Raising a lower bound one Pauli string at a time: 6 electrons in 5 orbitals of the thiocyanate ion with its N–C bond stretched to 1.90 Å

The thiocyanate ion (CNS⁻, SMILES N#C[S-]), with its N–C bond stretched from 1.16 to 1.90 Å. It lies along z. Bond lengths in Å: C–S 1.62. We keep 6 electrons in 5 localized RHF/6-31G* orbitals, and freeze the other 24. Filled in the mean field: 1 = s(N), 2 = πx(N–C), 3 = πy(N–C). Empty: 4 = πx*(N–C–S), 5 = πy*(N–C–S).

We keep only the states in which each of the orbital pairs (2, 4) and (3, 5) holds one up and one down electron. Orbital 1 stays full. Each electron is then a qubit, which is 0 in the first orbital of its pair and 1 in the second. Qubits 1 and 2 are the pairs' up electrons, and 3 and 4 their down electrons. Leaving out states can only raise the energy, so a lower bound for these qubits is not one for the whole active space. In Pauli strings, with rounded coefficients in millihartree and without its constant or any very small terms, H is defined as the average of this sum and its image under the exchange of qubits 1 ↔ 3 and 2 ↔ 4:
−427 X1 − 576 Z1 − 427 X2 − 576 Z2 + 136 X1X2 + 125 X1Z2 + 125 Z1X2 + 120 Z1Z2 + 91 X1X3 + 164 X1Z3 + 79 Z1Z3 + 152 X1X4 + 138 X1Z4 + 138 Z1X4 + 133 Z1Z4 + 91 X2X4 + 164 X2Z4 + 79 Z2Z4

E₀ is the lowest eigenvalue of this H. Its energy is linear in the moments, the expectation values of Pauli strings. As H is real, we can take the state to be real, so that strings with an odd number of Y's have moment zero. We also average the state over the exchange, so that a string and its image have the same moment. Minimizing ⟨H⟩ over all values of the moments that meet a chosen set of necessary conditions is a semidefinite program, and gives a lower bound (the moment or sum-of-squares hierarchy, or bootstrap).

The conditions that we impose are:
- Box bounds: every moment is within ±1.
- The square O†O has ⟨O†O⟩ ≥ 0 for every real combination O of the operators in a chosen basis, so that their moment matrix ⟨A†B⟩ is positive semidefinite. The basis can hold 1 and any string, times i if it has an odd number of Y's. Products follow from X² = Y² = Z² = 1, XY = iZ, YZ = iX and ZX = iY. A moment enters the program when it first appears in H or in a condition, so a larger basis can bring new unknowns. So we test a candidate on the known part of its matrix, leaving out the operators whose products with it are new moments.

This H is small enough to diagonalize, so we do that first. To make a trial state, we take the main kets of the exact lowest state, and optimize and round their amplitudes. This trial state, which we don't normalize, gives an upper bound. Its kets give the qubits in order, with Z = 1 on 0 and Z = −1 on 1.
ψ = 200|0000⟩ − 33|1010⟩ − 33|0101⟩ − 29|0110⟩ − 29|1001⟩ − 25|1100⟩ − 25|0011⟩ − 20|1000⟩ − 20|0100⟩ − 20|0010⟩ − 20|0001⟩ − 13|1110⟩ − 13|1101⟩ − 13|1011⟩ − 13|0111⟩ − 4|1111⟩
Its energy is U ≈ −810.019, and its correlation energy, counted from its first ket, is 69. By the gap we mean U minus the lower bound, and by a gain or loss a rise or fall of the lower bound. We also use E₀ to judge our progress and decide when to stop.

We start with these operators in the basis:
Basis: 1, X1, iY1, Z1, X2, iY2, Z2, X3, iY3, Z3, X4, iY4, Z4
The bound is then −845.2.

At each step we look for single operators or small groups that would rule out the current minimizer, and shortlist them, mainly by cheap estimates that use ψ. We try each candidate by solving again, and keep the one that raises the bound most per operator. Those that we show or work through are picked afterwards: the winner, and a sample that favours large gains and violations. Choices are made before rounding, and ties or very near ties are broken arbitrarily. Gains, losses and computed bounds follow from the rounded gaps, so a very small gain or loss shows as zero. Moments, matrix entries, weights and other diagnostics are each rounded from unrounded values, so they can disagree in the last digits, or show as zero when small. Numbers are computed in floating point unless they are called proved. Proved bounds are rounded outwards, and the windows between them come from the printed numbers, as do percentages. By the minimizer we mean the optimal moments, taken near their analytic centre if they aren't unique.

If a square averages to −v at the minimizer, forcing it up to zero should raise the bound by about kv²/2, where k is its stiffness. A new operator often gains more than that, since it allows other squares too. One extra solve gives the stiffness of every square: 1/k = gᵀ(∇²Φ)⁻¹g, where g is the gradient of that average with respect to the independent moments, and Φ = −μ Σ log det is the interior-point solver's barrier, summed over the blocks and scalar inequalities, at the central path's point with μ = gap/200.

Step 1. The gap is 35.2. We try 50 candidates, and show 8.
(a) The minimizer has ⟨Z1Z2⟩ = 1.00 (0.79 in ψ) and ⟨Y1Y3⟩ = 0.56 (0.34 in ψ; coefficient 0 in ⟨H⟩). For O = Z3 − 0.9 Z4 + 0.5 iY1X3,
⟨O†O⟩ = 2.06 − 1.8⟨Z1Z2⟩ − ⟨Y1Y3⟩ = 2.06 − 1.80 − 0.56 = −0.30, against 0.30 in ψ.
Adding iY1X3 would bring in the new moments ⟨X1Y2Y3⟩ and ⟨Y1Y2X3⟩, and give the enlarged matrix the lowest eigenvalue −0.31, whose eigenvector's square has stiffness 78, which suggests a gain of 3.7. It gains 7.7.
(b) The minimizer has ⟨Z1Z3⟩ = 0.19 (0.83 in ψ), ⟨X1X3⟩ = −0.52 (−0.17 in ψ; coefficient 91 in ⟨H⟩, counting every term with this moment) and ⟨Z1⟩ = 0.77. For O = X1 + 0.8 iY1 − 0.8 X1Z3 − 0.7 iY3,
⟨O†O⟩ = 2.77 − 3.2⟨Z1⟩ + 1.28⟨Z1Z3⟩ − 1.12⟨Y1Y3⟩ + 1.12⟨X1X3⟩ = 2.77 − 2.46 + 0.24 − 0.63 − 0.58 = −0.66, against 0.54 in ψ.
Adding X1Z3 would bring in 4 new moments, and give eigenvalue −0.26 and stiffness 150, so we expect 5.1. It gains 11.3.
Gains from other candidates: iY1Z2 → 3.2; X1X3 → 8.0; Z1Z3 → 4.9; Y2Y3 → 2.7; Z2X4 → 11.3; Z2Z4 → 4.9.
We keep X1Z3.

Step 2. The gap is 23.89. We try 50 candidates, and show 7.
The minimizer has ⟨Z1Z4⟩ = 0.35 (0.81 in ψ), ⟨Z1⟩ = 0.83, ⟨Z2⟩ = 0.78, ⟨X1X4⟩ = −0.31 and ⟨Y1Y4⟩ = 0.43. For O = iY2 − 0.7 iY2Z3 + 0.6 X2 + 0.5 X3,
⟨O†O⟩ = 2.1 − 1.4⟨Z1⟩ − 1.2⟨Z2⟩ + 0.84⟨Z1Z4⟩ − 0.7⟨Y1Y4⟩ + 0.6⟨X1X4⟩ = 2.100 − 1.162 − 0.936 + 0.294 − 0.301 − 0.186 = −0.191, against 0.27 in ψ.
Adding iY2Z3 would bring in the new moments ⟨Y1Y2Z3⟩ and ⟨Z1Y2Y4⟩, and give eigenvalue −0.16 and stiffness 440, so we expect 5.6. It gains 4.75.
Other candidates:
add | lowest eigenvector of the enlarged matrix | eigenvalue −v | eigenvector's square in ψ | k | kv²/2 | gain
iZ1Y4 | 0.6 iY4 + 0.5 X4 − 0.4 iZ1Y4 + 0.3 X1 + … | −0.16 | 0.15 | 430 | 5.5 | 3.96
Z1Z4 | 0.5 Z4 − 0.5 Z1Z4 + 0.5 Z1 − 0.5 + … | −0.27 | 0.11 | 140 | 5.1 | 3.26
iX2Y4 | 0.5 Z2 + 0.4 Z4 + 0.4 iX2Y4 − 0.6 + … | −0.16 | 0.19 | 120 | 1.5 | 6.83
iY2X4 | 0.5 Z4 + 0.4 iY2X4 + 0.4 Z2 − 0.6 + … | −0.16 | 0.19 | 130 | 1.7 | 6.97
iY2Z4 | 0.6 iY2 + 0.5 X2 + 0.4 X4 − 0.4 iY2Z4 + … | −0.19 | 0.15 | 100 | 1.8 | 3.05
Z1Z3Z4 | 0.5 Z4 − 0.5 Z1Z3Z4 − 0.4 Z3 + 0.4 Z1 + … | −0.17 | 0.16 | 130 | 1.9 | 1.76
We keep iY2X4.

The dual solution is a certificate: it writes ⟨H⟩ as the bound plus nonnegative terms, such as weighted squares. A term's slack is its value in ψ, so the slacks add up to the gap and show where the bound, or ψ, falls short. In a tight certificate, an operator's square can therefore have a large weight only if the operator nearly annihilates ψ. A certificate's split into squares isn't unique, so squares that we quote in different places can come from different splits.

Step 3. The gap is 16.92. We try 50 candidates, and show 12.
Terms with most slack, taking at most one from each block: the square of X4 + 0.82 Z4 + 0.72 Z2 − 2.09 + … with weight 57 has 10.6.
The minimizer has ⟨Z1Z4⟩ = 0.35 (0.81 in ψ), ⟨Z1⟩ = 0.82, ⟨Z2⟩ = 0.77 and ⟨Y1Y4⟩ = 0.41. For O = Z3 + 0.9 Z2 + 0.6 Y2Y3 − 1.7,
⟨O†O⟩ = 5.06 + 1.8⟨Z1Z4⟩ − 3.4⟨Z1⟩ − 3.06⟨Z2⟩ − 2.04⟨Y1Y4⟩ = 5.06 + 0.63 − 2.79 − 2.36 − 0.84 = −0.30, against 0.37 in ψ.
Adding Y2Y3 would bring in the new moments ⟨X1Y2Y3⟩, ⟨Z1Y2Y3⟩ and ⟨Y1Z2Y4⟩, and give eigenvalue −0.087 and stiffness 910, so we expect 3.4. It gains 3.09.
Gains from other candidates: iX1Y2 → 2.59; iX1Y3 → 4.04; iX1Y4 → 4.35; iY1X4 → 4.07; Z1Z4 → 3.10; iX2Y3 → 3.56; iY2X3 → 3.76; Z2X3 → 2.90; Z2Z3 → 3.06; iZ2Y4 → 0.41; Y2Y3Z4 → 0.38.
We keep iX1Y4.

Step 4. The gap is 12.57. We try 50 candidates, and show 11.
Terms with most slack: the square of X4 + 0.95 Z4 + 0.72 Z2 − 2.19 + … with weight 48 has 8.6.
The minimizer has ⟨X2⟩ = 0.039 (−0.05 in ψ; coefficient −427 in ⟨H⟩), ⟨X2Z4⟩ = −0.223 (−0.16 in ψ; coefficient 164 in ⟨H⟩) and ⟨Z2⟩ = 0.765. For O = Z2 + X4 − Z2X4 − 1,
⟨O†O⟩ = 4 + 4⟨X2Z4⟩ − 4⟨X2⟩ − 4⟨Z2⟩ = 4.000 − 0.892 − 0.156 − 3.060 = −0.108, against 0.11 in ψ.
Adding Z2X4 would bring in 6 new moments, and give eigenvalue −0.14 and stiffness 540, so we expect 5.3. It gains 3.69.
Gains from other candidates: X1X3 → 2.46; iX1Y3 → 3.58; Z1X3 and Z2X3 → 1.63; X1Z4 → 1.56; Y1Y4 → 0.57; X2Z4 → 3.15; Z2Z4 → 1.28; iY3Z4 → 0.69; iY1Z2Z3 → 0.44; iY1Z3Z4 → 0.24.
We keep Z2X4. To see why Z2X4 and X4 go together, note that Z2X4|0000⟩ = X4|0000⟩. So this ket of ψ is annihilated by Z2X4 − X4. Its square averages to 0.29 in ψ, against 1.0 for Z2X4 alone. The new certificate has Z2X4 in the square of X4 + 0.58 Z2 − 0.56 Z2X4 − 0.89 + …, with weight 18.

Step 5. The gap is 8.88. We try 51 candidates, and show 6.
Terms with most slack: the square of Z4 + 0.99 Z1 + 0.96 X4 − 2.65 + … with weight 44 has 5.4.
add | eigenvector | −v | in ψ | k | kv²/2 | gain
X1X3 | 0.5 X1 + 0.4 iY1 − 0.2 X1X3 − 0.5 + … | −0.030 | 0.017 | 2200 | 1.0 | 1.21
iX1Y3 | 0.6 Z1 + 0.4 Z2X4 + 0.3 iX1Y3 − 0.5 + … | −0.062 | 0.068 | 490 | 0.94 | 3.51
Y1Y3 | 0.6 X1 + 0.3 iY1 + 0.2 Y1Y3 − 0.5 + … | −0.012 | 0.017 | 6700 | 0.48 | 0.63
Z1X4 | 0.5 Z1X4 − 0.5 Z1 + 0.4 Z2 − 0.4 Z2X4 + … | −0.25 | 0.033 | 53 | 1.7 | 1.39
Z3Z4 | 0.6 Z3Z4 + 0.5 X1 + 0.4 X2 + 0.2 iY2 + … | −0.24 | 0.10 | 140 | 4.0 | 2.28
Z1Z2X4 | 0.5 Z1Z2X4 − 0.4 Z1 − 0.4 Z2X4 + 0.5 + … | −0.26 | 0.063 | 65 | 2.2 | 2.12
We keep iX1Y3.

Step 6. The gap is 5.37. We try 50 candidates, and show 10.
Terms with most slack: the square of Z4 + 0.96 X4 + 0.96 Z1 − 2.63 + … with weight 45 has 3.5.
The minimizer has ⟨Z1Z2X3⟩ = −0.40 (−0.22 in ψ; coefficient 0 in ⟨H⟩), ⟨X1⟩ = −0.01 and ⟨Z1Z2⟩ = 0.73. For O = Z3 − Z4 − X1Z3 + X1Z4,
⟨O†O⟩ = 4 − 4⟨Z1Z2⟩ − 4⟨X1⟩ + 4⟨Z1Z2X3⟩ = 4.00 − 2.92 + 0.04 − 1.60 = −0.48, against 0.15 in ψ.
Adding X1Z4 would bring in the new moment ⟨X1Z2X3⟩, and give eigenvalue −0.19 and stiffness 70, so we expect 1.3. It gains 1.90.
Gains from other candidates: Z1X4 → 1.10; Z1Z4 → 1.61; Z2X3 → 1.66; iY1Z2Z3, X1Z3X4 and iX1Z3Y4 → 2.07; Z1Z2X4 → 1.24; X1Z3Z4 → 1.18; Z1Z3Z4 → 0.91; Z2Z3Z4 → 0.75; X1Y2Y3X4 → 0.24.
We keep X1Z4.

Step 7. The gap is 3.47. We try 51 candidates, and show 7.
Terms with most slack: the square of X4 + 0.87 Z1 + 0.77 Z2 − 2.5 + … with weight 46 has 2.1.
add | eigenvector | −v | in ψ | k | kv²/2 | gain
iY1X2 | 0.6 Z1 + 0.4 Z2X4 + 0.3 iY1X2 − 0.4 + … | −0.073 | 0.071 | 210 | 0.56 | 1.32
Z1Z4 | 0.5 Z1Z4 − 0.4 Z1 − 0.4 Z4 − 0.3 Z2X4 + … | −0.13 | 0.068 | 120 | 1.0 | 1.35
Z3Z4 | 0.6 Z3Z4 + 0.5 X1 + 0.3 X2 − 0.3 Z4 + … | −0.16 | 0.12 | 53 | 0.68 | 1.21
iX1Y3X4 | 0.6 iY2 + 0.5 X2 + 0.4 iX1Y3X4 + 0.3 Z4 + … | −0.22 | 0.18 | 17 | 0.41 | 0.72
iX1Y3Z4 | 0.6 iX1Y3 − 0.5 iX1Y3Z4 + 0.3 iY2X4 + 0.3 X3 + … | −0.16 | 0.17 | 29 | 0.37 | 0.96
iX2Y3Z4 | 0.6 X4 + 0.5 iY4 − 0.3 iX2Y3Z4 + 0.3 X3 + … | −0.059 | 0.066 | 170 | 0.30 | 0.30
X1Y2Y3X4 | 0.4 X1Y2Y3X4 − 0.2 X4 − 0.2 X1 + 0.7 + … | −0.23 | 0.17 | 14 | 0.37 | 0.31
We keep Z1Z4. Note that Z1Z4|0000⟩ = Z1|0000⟩. So this ket of ψ is annihilated by Z1Z4 − Z1. Its square averages to 0.29 in ψ, against 1.0 for Z1Z4 alone. The new certificate has Z1Z4 in the square of Z1 − 0.92 Z1Z4 − 0.83 X1Z4 − 0.85 + …, with weight 6.8.

Step 8. The gap is 2.124. We try 50 candidates, and show 10.
Terms with most slack: the square of Z1 + 0.99 X4 + 0.99 X1 − 2.63 + … with weight 48 has 1.4.
add | eigenvector | −v | in ψ | k | kv²/2 | gain
Z1X2, iZ1Y2, Z1Y2Y4 | 0.5 Z1X2 − 0.5 X2 + 0.4 iZ1Y2 − 0.4 iY2 + … | −0.11 | 0.018 | 140 | 0.85 | 1.109
iX3Y4 | 0.4 Z1 − 0.4 Z4 − 0.2 iX3Y4 + 0.4 + … | −0.029 | 0.022 | 340 | 0.14 | 0.624
iY3Z4 | 0.7 iY3 + 0.4 X3 − 0.4 iY3Z4 + 0.2 X4 + … | −0.038 | 0.016 | 360 | 0.26 | 0.616
iZ3Y4 | 0.6 iY4 + 0.4 X4 − 0.4 iZ3Y4 + 0.3 Z2 + … | −0.038 | 0.028 | 440 | 0.32 | 0.578
Z3Z4 | 0.6 Z3Z4 + 0.4 X1 − 0.3 Z2 − 0.3 Z1 + … | −0.077 | 0.059 | 75 | 0.22 | 0.469
X1X2Z3 | 0.5 Z1 − 0.3 X1Z4 − 0.2 X1X2Z3 − 0.6 + … | −0.014 | 0.014 | 990 | 0.10 | 0.104
X1X2Z4 | 0.6 Z4 + 0.5 X1Z3 − 0.3 Z1Z4 + 0.2 X1X2Z4 + … | −0.022 | 0.023 | 490 | 0.12 | 0.127
iX1Y2X4 | 0.5 iY3 + 0.5 X3 + 0.4 Z1 + 0.3 iX1Y2X4 + … | −0.10 | 0.078 | 13 | 0.065 | 0.306
X2Z3Z4 | 0.4 Z2 − 0.3 X2Z3Z4 + 0.3 Z4 − 0.7 + … | −0.025 | 0.017 | 320 | 0.10 | 0.142
X1Y2Y3X4 | 0.3 X1 − 0.3 X1Y2Y3X4 + 0.2 X4 − 0.7 + … | −0.11 | 0.086 | 8.6 | 0.052 | 0.123
We keep iX3Y4.

Step 9. The gap is 1.500. We try 50 candidates, and show 9.
Terms with most slack: the square of X1 + 0.92 X4 + 0.88 Z1 − 2.41 + … with weight 58 has 0.98.
add | eigenvector | −v | in ψ | k | kv²/2 | gain
X1X3 | 0.6 iX1Y3 + 0.5 X1X3 + 0.2 iY2X4 − 0.2 X2 + … | −0.065 | 0.037 | 26 | 0.055 | 0.121
iY1Z3 | 0.6 iY1Z3 + 0.5 X1Z3 + 0.4 Z1Z4 − 0.2 X1 + … | −0.047 | 0.010 | 250 | 0.28 | 0.400
iZ1Y4 | 0.5 iZ1Y4 − 0.4 iY4 + 0.3 Z3 + 0.3 iY2 + … | −0.045 | 0.014 | 140 | 0.14 | 0.646
Z3Z4 | 0.6 Z3Z4 − 0.4 Z4 + 0.4 X1 + 0.2 iY1 + … | −0.062 | 0.054 | 140 | 0.27 | 0.595
iY1Y2Y4 | 0.4 Z1 + 0.3 X1 − 0.2 iY1Y2Y4 − 0.5 + … | −0.031 | 0.014 | 410 | 0.20 | 0.433
iY1Z2X4 | 0.6 X1 + 0.4 iY1 − 0.4 iY1Z2X4 + 0.3 iX1Y4 + … | −0.025 | 0.017 | 340 | 0.11 | 0.201
iZ1Y2X4 | 0.5 iZ1Y2X4 − 0.4 Z4 − 0.4 iY2X4 + 0.4 Z1Z4 + … | −0.081 | 0.041 | 29 | 0.10 | 0.425
iY2X3Z4 | 0.6 X4 + 0.4 iY4 − 0.3 Z2X4 − 0.1 iY2X3Z4 + … | −0.0055 | 0.0050 | 7600 | 0.11 | 0.110
Z1Z2Z3X4 | 0.6 Z1Z2Z3X4 + 0.4 X1 + 0.4 Z3 − 0.4 X4 + … | −0.031 | 0.011 | 210 | 0.10 | 0.118
We keep iZ1Y4.

Step 10. The gap is 0.854. We try 50 candidates, and show 9.
Terms with most slack: the square of X1 + 0.84 X4 + 0.78 Z4 − 2.23 + … with weight 68 has 0.45.
add | eigenvector | −v | in ψ | k | kv²/2 | gain
X1X2 | 0.3 iY4 − 0.3 X3 − 0.3 X1Z4 + 0.2 X1X2 + … | −0.014 | 0.013 | 1200 | 0.12 | 0.331
X1Z2 | 0.5 X1Z2 − 0.4 Z2 − 0.4 X1 − 0.3 iY1 + … | −0.021 | 0.0051 | 220 | 0.049 | 0.345
Y1Y2 | 0.5 iY1 − 0.4 iY4 + 0.4 X1 + 0.1 Y1Y2 + … | −0.0047 | 0.010 | 3600 | 0.040 | 0.162
X1X3 | 0.5 X1X3 + 0.5 iX1Y3 − 0.4 X4 − 0.3 X2 + … | −0.078 | 0.012 | 43 | 0.13 | 0.260
iY1Z3 | 0.5 X1Z3 + 0.5 iY1Z3 − 0.3 iY1 + 0.3 Z1Z4 + … | −0.025 | 0.0071 | 670 | 0.21 | 0.281
X3Z4 | 0.4 X3Z4 − 0.4 X3 − 0.4 Z4 + 0.4 + … | −0.024 | 0.0080 | 210 | 0.060 | 0.377
X1Z2X3 | 0.4 X1Z2X3 − 0.4 iY2 − 0.4 Z2X4 + 0.4 iX1Y3 + … | −0.055 | 0.010 | 83 | 0.13 | 0.147
X1Z3X4, iX1Z3Y4 | 0.5 X1Z3X4 + 0.4 iX1Z3Y4 − 0.4 iY3 − 0.4 X3 + … | −0.051 | 0.017 | 120 | 0.16 | 0.346
Z1X3X4 | 0.5 iY1 + 0.5 X1Z4 − 0.5 Z1X3X4 − 0.4 iX3Y4 + … | −0.082 | 0.014 | 44 | 0.15 | 0.240
We keep X3Z4.

Step 11. The gap is 0.477. We try 50 candidates, and show 10.
Terms with most slack: the square of X4 + 0.96 X1 + 0.88 Z4 − 2.39 + … with weight 54 has 0.21.
add | eigenvector | −v | in ψ | k | kv²/2 | gain
iY1Z2 | 0.5 X1 − 0.4 X1Z4 − 0.3 iY1Z2 − 0.3 X3 + … | −0.012 | 0.0035 | 1900 | 0.14 | 0.119
X1X3 | 0.5 X1X3 + 0.5 iX1Y3 − 0.4 X2 − 0.3 iY2 + … | −0.041 | 0.011 | 140 | 0.12 | 0.226
X1X4, iY1X4 | 0.6 iY1X4 + 0.4 X1X4 + 0.4 X3Z4 + 0.3 X1 + … | −0.024 | 0.0045 | 480 | 0.14 | 0.324
iZ2Y4 | 0.6 Z2X4 + 0.4 iZ2Y4 − 0.3 Z2 − 0.3 X1 + … | −0.018 | 0.0047 | 1300 | 0.21 | 0.294
X3X4 | 0.5 iY1 + 0.5 X1 − 0.4 X3X4 − 0.4 iX3Y4 + … | −0.028 | 0.0024 | 440 | 0.17 | 0.176
Z3Z4 | 0.5 Z3Z4 + 0.4 X1 − 0.3 X3 − 0.3 Z4 + … | −0.029 | 0.0038 | 600 | 0.25 | 0.340
iY1Z2X3 | 0.6 X1 − 0.4 X1Z3 − 0.3 Z2X4 − 0.2 iY1Z2X3 + … | −0.0077 | 0.0084 | 2600 | 0.077 | 0.116
Z1X3X4 | 0.6 iY1 + 0.5 X1Z4 − 0.4 Z1X3X4 − 0.4 iX3Y4 + … | −0.041 | 0.010 | 130 | 0.11 | 0.123
iX1Y2Z3X4 | 0.6 X3 + 0.4 X1Z4 + 0.3 Z2X4 + 0.2 iX1Y2Z3X4 + … | −0.026 | 0.010 | 120 | 0.041 | 0.097
iY1X2X3Z4 | 0.5 X1 − 0.5 X1Z3 − 0.4 iY4 − 0.2 iY1X2X3Z4 + … | −0.023 | 0.012 | 410 | 0.11 | 0.119
We keep Z3Z4. Note that Z3Z4|0000⟩ = Z4|0000⟩. So this ket of ψ is annihilated by Z3Z4 − Z4. Its square averages to 0.29 in ψ, against 1.0 for Z3Z4 alone. The new certificate has Z3Z4 in the square of Z3Z4 + 0.88 X1 − 0.85 X3 − 0.84 Z4 + …, with weight 8.4.

Step 12. The gap is 0.137. We try 51 candidates, and show 6.
Terms with most slack: the square of X4 + 0.79 X1 + 0.58 Z4 − 1.9 + … with weight 35 has 0.074.
add | eigenvector | −v | in ψ | k | kv²/2 | gain
X1X3 | 0.5 X1X3 + 0.4 iX1Y3 − 0.4 X2 − 0.3 X4 + … | −0.010 | 0.0011 | 690 | 0.035 | 0.043
Z2Z3 | 0.5 Z4 − 0.4 Z2Z3 − 0.4 iY4 − 0.3 Z3Z4 + … | −0.0047 | 0.00077 | 2300 | 0.025 | 0.024
iZ2Y4 | 0.6 Z2X4 − 0.4 Z2 + 0.4 iZ2Y4 − 0.3 X4 + … | −0.0041 | 0.00094 | 7300 | 0.061 | 0.086
Z2Z4 | 0.5 Z2 − 0.4 Z2X4 − 0.4 Z2Z4 + 0.4 X4 + … | −0.0040 | 0.00057 | 5500 | 0.044 | 0.089
Z1Z3X4 | 0.5 Z1Z3X4 − 0.4 Z3 − 0.3 X1Z4 − 0.3 Z2X4 + … | −0.010 | 0.0014 | 490 | 0.025 | 0.046
Z2Z3X4 | 0.4 X4 + 0.3 X1Z4 − 0.3 Z2Z3X4 − 0.4 + … | −0.0035 | 0.0020 | 3000 | 0.018 | 0.053
We keep Z2Z4. Note that Z2Z4|0000⟩ = Z2|0000⟩. So this ket of ψ is annihilated by Z2Z4 − Z2. Its square averages to 0.29 in ψ, against 1.0 for Z2Z4 alone. The new certificate has Z2Z4 in the square of Z2 + 0.94 X4 − 0.86 Z2X4 − 0.58 Z2Z4 + …, with weight 17.

With 12 operators added, the bound is −810.067 and the gap is 0.048. We stop here, because little is left to gain in this way.

Putting every allowed operator into the basis would leave a gap of 0.024.

To see which of the first 11 choices still matter, we take each out of the final basis in turn:
operators | gain when added | loss if removed now
X1Z3 | 11.3 | 2.175
iY2X4 | 6.97 | 0.915
iX1Y4 | 4.35 | 0.839
Z2X4 | 3.69 | 3.11
iX1Y3 | 3.51 | 1.506
X1Z4 | 1.90 | 0.850
Z1Z4 | 1.35 | 0.343
iX3Y4 | 0.624 | 0.288
iZ1Y4 | 0.646 | 0.094
X3Z4 | 0.377 | 0.439
Z3Z4 | 0.340 | 0.181

A cheaper search takes the candidate with the highest score per operator at each step, without trying the others. Let −v be the lowest eigenvalue that the candidate's block would have at the minimizer, and s the average in ψ of that eigenvector's square. From the same start, each score picks up to 12 operators, and stops sooner if it finds no candidate that fits. These are its picks, and the gap after each:
By the violation v: Z1Z3 → 30.3; Z1Z4 → 26.15; Z2Z4 → 21.23; Z1Z2Z3Z4 → 20.46; Z1X3 → 14.96; X2X4 → 10.28; Z1X2Z3X4 → 8.87; Z1X2X4 → 8.01; X1X4 → 6.43; Z2Z3Z4 → 5.93; X1Z2X4 → 5.17; X1Z3X4 → 4.58.
By the relative violation v/(v + s): Z1Z4 → 32.3; Z1Z3 → 26.15; iY1Z3 → 20.20; iY1X3 → 16.91; Z2Z4 → 12.50; Z1X3 → 12.04; X2X4 → 6.94; Y1Z3Y4 → 4.56; iY1Z4 → 3.61; Z1X2Z3X4 → 3.27; iZ2Y4 → 2.407; iX2Y4 → 2.049.
By their product v²/(v + s): Z1Z4 → 32.3; Z1Z3 → 26.15; Z2Z4 → 21.23; Z1Z2Z3Z4 → 20.46; X1X3 → 13.96; X1Z2X3Z4 → 12.83; iX2Y4 → 8.76; X2Z4 → 5.90; X1X4 → 3.55; Z1Z3X4 → 2.472; Z1X4 → 2.001; Y1Z2Y3X4 → 1.840.
By the estimate kv²/2, capped at gap × v/(v + s): Z1Z3 → 30.3; Z1Z4 → 26.15; Z2Z4 → 21.23; X1X3 → 14.61; X2X4 → 9.85; iX1Y4 → 6.58; X1Z3 → 5.81; iZ1Y2Z4 → 5.30; Z3X4 → 4.27; iY1Z4 → 3.20; Z1X4 → 2.225; X2Z4 → 0.955.
The search above left 0.048 after 12 operators.

The sum-of-squares certificate for the conditions that we chose, rounded to rational numbers and verified in exact arithmetic, proves E₀ ≥ −810.067. These are some of its main squares:
weight | operator | slack
77 | X1 + 0.67 Z1 + 0.54 X3 − 1.56 + … | 0.021
51 | X4 + 0.68 Z2 + 0.58 Z4 − 1.34 + … | 0.005
22 | X2 + 0.89 iY2 + 0.77 X3 − 0.56 + … | 0.010
14 | Z4 − 0.78 Z1Z4 − 0.51 iY4 − 0.49 + … | 0.009
6.1 | iY3 + 0.95 X3 − 0.62 iY4 + 0.58 X1Z4 + … | 0.002
1.7 | iZ1Y4 + 0.94 Z1 − 0.77 Z2 − 0.76 Z1Z4 + … | 0.001
Note that Z2|0000⟩ = |0000⟩. So this ket of ψ is annihilated by Z2 − 1. Its square averages to 0.29 in ψ, against 1.0 for Z2 alone.

With the trial state, we have proved −810.067 ≤ E₀ ≤ −810.018, a window of 0.049, or 0.071% of ψ's correlation energy. Our earlier diagonalization gave E₀ ≈ −810.042, so the lower bound is off by 0.025 and the upper by 0.024.